The spinless Salpeter equation for a particle of mass 0.5 in a potential that changes its power

In the continuum in three dimensions (ħ = c = 1), H = √(p² + 0.25) + V(r), with V = 0.5(1 + r²)^(1/4). Bound the lowest level E for ℓ = 0, 1 and 3. Gaps are relative to the kinetic energy, without the rest mass.

Bounds are rounded outwards (lower ones down, upper ones up). Gaps and other percentages come from the printed numbers.

Two local substitutes for the root give lower bounds. One is Herbst's inequality, which in the sector ℓ is |p| ≥ C/r with C = 2Γ(ℓ/2 + 1)²/Γ(ℓ/2 + ½)². It's applied after √(p² + 0.25) ≥ s|p| + 0.5√(1 − s²) for any s in [0, 1]. The other uses that the square root is operator monotone: for any φ(r), 0.25 + p² ≥ M = 0.25 + φ′ + (2ℓ + 2)φ/r − φ², so H ≥ V + √M if M ≥ 0. From above, the root lies below each tangent (0.25 + p² + μ²)/(2μ), which gives a Schrödinger operator, and Ritz's method can take it exactly in momentum space. All bounds are proved in interval arithmetic. Brackets show the gap to the best bound on the other side.

For ℓ = 0, where the kinetic energy is about 0.210 (uncertified):
- With C = 2/π and s = 0.63, V + 0.63C/r ≥ 0.9374, with its minimum at r ≈ 1.6, and the mass adds about 0.3883, so E ≥ 1.325 (100%).
- φ = 0.293r e^(−0.2r) gives M = 0.25 + 0.879e^(−0.2r) − 0.0586r e^(−0.2r) − 0.085849r²e^(−0.4r) and E ≥ 1.523 (5.8%), tightest at r ≈ 0.95 and 3.2.
- φ = 0.24r e^(−0.2r) + 0.266r/(5 + r) gives M = 0.25 + 0.72e^(−0.2r) − 0.048r e^(−0.2r) + 0.798/(5 + r) − 0.0576r²e^(−0.4r) − 0.12768r²e^(−0.2r)/(5 + r) − 0.266r/(5 + r)² − 0.070756r²/(5 + r)² and E ≥ 1.5258 (4.5%), tightest at r ≈ 0.87 and 3.9.
- The best φ solves a Klein–Gordon problem: a validated node count shows 0.25 + p² ≥ max(1.5301 − V, 0)², so E ≥ 1.5301 (2.4%).
- The nonrelativistic tangent μ = 0.5 adds 0.5 to the level of p² + V, at most 1.08635, so E ≤ 1.5864 (27%).
- The tangent μ = 0.71 adds about 0.53106 to the level of p²/1.42 + V, at most 1.02109, so E ≤ 1.5522 (11%).
- The radial function e^(−0.56r) has ⟨V⟩ ≈ 0.83038 and ⟨p²⟩ = 0.3136, so Jensen's inequality would put its kinetic term below 0.75074. Its momentum density, ∝ p²/(p² + 0.3136)⁴, gives about 0.71487, so E ≤ 1.5453 (7.2%).
- Polynomials of 4, 6 and 8 terms times e^(−0.8r) give E ≤ 1.535208, 1.535165 and 1.535165 (1.2 s).
So 1.5301 ≤ E ≤ 1.535165, a gap of 2.4%. The last Ritz step gained under 0.1% of that.

For ℓ = 1, where the kinetic energy is about 0.283 (uncertified):
- With C = π/2 and s = 0.74, V + 0.74C/r ≥ 1.2764, with its minimum at r ≈ 2.9, and the mass adds about 0.3363, so E ≥ 1.612 (53%).
- φ = 0.3r e^(−0.2r) gives M = 0.25 + 1.5e^(−0.2r) − 0.06r e^(−0.2r) − 0.09r²e^(−0.4r) and E ≥ 1.739 (8.4%), tightest at r ≈ 3.8.
- φ = 0.19r e^(−0.2r) + 0.5r/(5 + r) gives M = 0.25 + 0.95e^(−0.2r) − 0.038r e^(−0.2r) + 2.5/(5 + r) − 0.0361r²e^(−0.4r) − 0.19r²e^(−0.2r)/(5 + r) − 0.5r/(5 + r)² − 0.25r²/(5 + r)² and E ≥ 1.752 (3.8%), tightest at r ≈ 1.1 and 3.8.
- The best φ gives E ≥ 1.7593 (1.2%).
- The nonrelativistic tangent μ = 0.5 adds 0.5 to the level of p² + V, at most 1.33711, so E ≤ 1.8372 (28%).
- The tangent μ = 0.78 adds about 0.55026 to the level of p²/1.56 + V, at most 1.22907, so E ≤ 1.7794 (7.1%).
- The radial function r e^(−0.64r) has ⟨V⟩ ≈ 0.98662 and ⟨p²⟩ = 0.4096, so Jensen's inequality would put its kinetic term below 0.81216. Its momentum density, ∝ p⁴/(p² + 0.4096)⁶, gives about 0.78265, so E ≤ 1.7693 (3.5%).
- Polynomials of 4, 6 and 8 terms times r e^(−r) give E ≤ 1.762657, 1.762655 and 1.762655 (1.4 s).
So 1.7593 ≤ E ≤ 1.762655, a gap of 1.2%. The last Ritz step gained under 0.1% of that.

For ℓ = 3, where the kinetic energy is about 0.380 (uncertified):
- With C = 9π/8 and s = 0.81, V + 0.81C/r ≥ 1.701, with its minimum at r ≈ 5.2, and the mass adds about 0.2932, so E ≥ 1.994 (26%).
- φ = 7r/(25 + r²) gives M = 0.25 + 63/(25 + r²) − 63r²/(25 + r²)² and E ≥ 2.053 (10%), tightest at r ≈ 6.1.
- φ = 3r/(25 + r²) + 0.13r e^(−0.1r) gives M = 0.25 + 1.17e^(−0.1r) − 0.013r e^(−0.1r) − 0.0169r²e^(−0.2r) + 27/(25 + r²) − 0.78r²e^(−0.1r)/(25 + r²) − 15r²/(25 + r²)² and E ≥ 2.074 (4.9%), tightest at r ≈ 6.6.
- The best φ gives E ≥ 2.0909 (0.47%).
- The nonrelativistic tangent μ = 0.5 adds 0.5 to the level of p² + V, at most 1.70382, so E ≤ 2.2039 (30%).
- The tangent μ = 0.88 adds about 0.58205 to the level of p²/1.76 + V, at most 1.52513, so E ≤ 2.1072 (4.3%).
- The radial function r³ e^(−0.76r) has ⟨V⟩ ≈ 1.210514 and ⟨p²⟩ = 0.5776, so Jensen's inequality would put its kinetic term below 0.90973. Its momentum density, ∝ p⁸/(p² + 0.5776)¹⁰, gives about 0.886089, so E ≤ 2.0967 (1.5%).
- Polynomials of 4, 6 and 8 terms times r³ e^(−1.2r) give E ≤ 2.092747, 2.092696 and 2.092696 (1.8 s).
So 2.0909 ≤ E ≤ 2.092696, a gap of 0.47%. The last Ritz step gained under 0.1% of that.

The step from ℓ = 0 to ℓ = 1 is therefore between 0.2241 and 0.2326.